Temple's inequality by Wick ordering in two dimensions

(a) A particle in two dimensions has H = −∇² + V with V = x⁴/4 + 2y⁴ + x²y/5 + xy² + x² (ħ²/2m = 1). E₀ is its lowest energy. Enclose E₀ from the mean and variance of H in a Gaussian.
(b) As in (a), with V = x⁴/4 + 2y⁴ + x²y/5 + xy² + x² + 4y².

Bounds are rounded outwards (lower ones down, upper ones up), and energy variances are rounded up. Gaps and percentages come from the rounded numbers as printed.

(a) The ground state is unchanged by every reversal of coordinates that keeps V; let E₁ be the next such level. With V₀ = x² + y²,
  V − V₀ = (1/4)(x² + 2y/5 − 2/3)² + 2(y² + x/4 − 1/3)² + (5/24)(x + 4/5)² + (22/75)(y + 5/22)² − 53/110
V₀'s first such excited state is the one that grows as x times its Gaussian, at 1 + 1 + 2 = 4, so E₁ ≥ 4 − 53/110 > 7/2 = ρ. If E₁ ≥ ρ, then (H − E₀)(H − ρ) ≥ 0, so a state of mean energy η < ρ and variance σ² gives Temple's bounds η − σ²/(ρ − η) ≤ E₀ ≤ η.

If a Gaussian φ² gives x the variance α, the Wick powers :x²: = x² − α, :x³: = x³ − 3αx and :x⁴: = x⁴ − 6αx² + 3α² are orthogonal, with ⟨(:xⁿ:)²⟩ = n!αⁿ. Mixed powers are their products. In them, the constant term of Hφ/φ is η and the rest gives σ².

Take φ = e^(−x²/2 − y²), with variances (1/2, 1/4). Then
  Hφ/φ = x⁴/4 + 2y⁴ + x²y/5 + xy² − 4y² + 3
    = (1/4):x⁴: + 2:y⁴: + (1/5):x²y: + :xy²: + (3/4):x²: − :y²: + (1/4):x: + (1/10):y: + 41/16
  σ² = (1/4)²(3/2) + 2²(3/32) + (1/5)²(1/8) + (1/16) + (3/4)²(1/2) + (1/8) + (1/4)²(1/2) + (1/10)²(1/4) ≤ 0.977
with 38% of that from :y⁴:. So η = 41/16 and E₀ ≥ 41/16 − 0.977/(7/2 − 41/16) = 45611/30000 > 1.520.

Take φ = e^(−2x²/3 − y²), with variances (3/8, 1/4). Then
  Hφ/φ = x⁴/4 + 2y⁴ + x²y/5 + xy² − 7x²/9 − 4y² + 10/3
    = (1/4):x⁴: + 2:y⁴: + (1/5):x²y: + :xy²: − (31/144):x²: − :y²: + (1/4):x: + (3/40):y: + 1937/768
  σ² = (1/4)²(243/512) + 2²(3/32) + (1/5)²(9/128) + (3/64) + (31/144)²(9/32) + (1/8) + (1/4)²(3/8) + (3/40)²(1/4) ≤ 0.618
with 61% of that from :y⁴:. So η = 1937/768 and E₀ ≥ 1937/768 − 0.618/(7/2 − 1937/768) > 1.890.

So 1.890 ≤ E₀ ≤ 2.523, a gap of 26% of the zero-point energy. Numerically (uncertified) E₀ ≈ 2.4580. On the same scale the lower bounds 1.520 and 1.890 miss it by 38% and 23%, and the upper bounds 2.563 and 2.523 by 4.3% and 2.6%.

(b) With V₀ = x² + 4y²,
  V − V₀ = (1/4)(x² − 2y² + 2y/5)² + (y² + y/5 − 1/4)² + (xy + y/2)² + (17/100)(y + 5/17)² − 21/272
V₀'s first such excited state is the one that grows as x times its Gaussian, at 1 + 2 + 2 = 5, so E₁ ≥ 5 − 21/272 > 49/10 = ρ.

Take φ = e^(−x²/2 − 3y²/2), with variances (1/2, 1/6). Then
  Hφ/φ = x⁴/4 + 2y⁴ + x²y/5 + xy² − 5y² + 4
    = (1/4):x⁴: + 2:y⁴: + (1/5):x²y: + :xy²: + (3/4):x²: − 3:y²: + (1/6):x: + (1/10):y: + 169/48
  σ² = (1/4)²(3/2) + 2²(1/54) + (1/5)²(1/12) + (1/36) + (3/4)²(1/2) + 3²(1/18) + (1/6)²(1/2) + (1/10)²(1/6) ≤ 0.996
with 50% of that from :y²:. So η = 169/48 and E₀ ≥ 169/48 − 0.996/(49/10 − 169/48) > 2.798.

Take φ = e^(−2x²/3 − 4y²/3), with variances (3/8, 3/16). Then
  Hφ/φ = x⁴/4 + 2y⁴ + x²y/5 + xy² − 7x²/9 − 28y²/9 + 4
    = (1/4):x⁴: + 2:y⁴: + (1/5):x²y: + :xy²: − (31/144):x²: − (31/36):y²: + (3/16):x: + (3/40):y: + 881/256
  σ² = (1/4)²(243/512) + 2²(243/8192) + (1/5)²(27/512) + (27/1024) + (31/144)²(9/32) + (31/36)²(9/128) + (3/16)²(3/8) + (3/40)²(3/16) ≤ 0.257
with 46% of that from :y⁴:. So η = 881/256 and E₀ ≥ 881/256 − 0.257/(49/10 − 881/256) > 3.265.

So 3.265 ≤ E₀ ≤ 3.442, a gap of 5.2% of the zero-point energy. Numerically (uncertified) E₀ ≈ 3.4165. On the same scale the lower bounds 2.798 and 3.265 miss it by 18% and 4.4%, and the upper bounds 3.521 and 3.442 by 3.1% and 0.75%.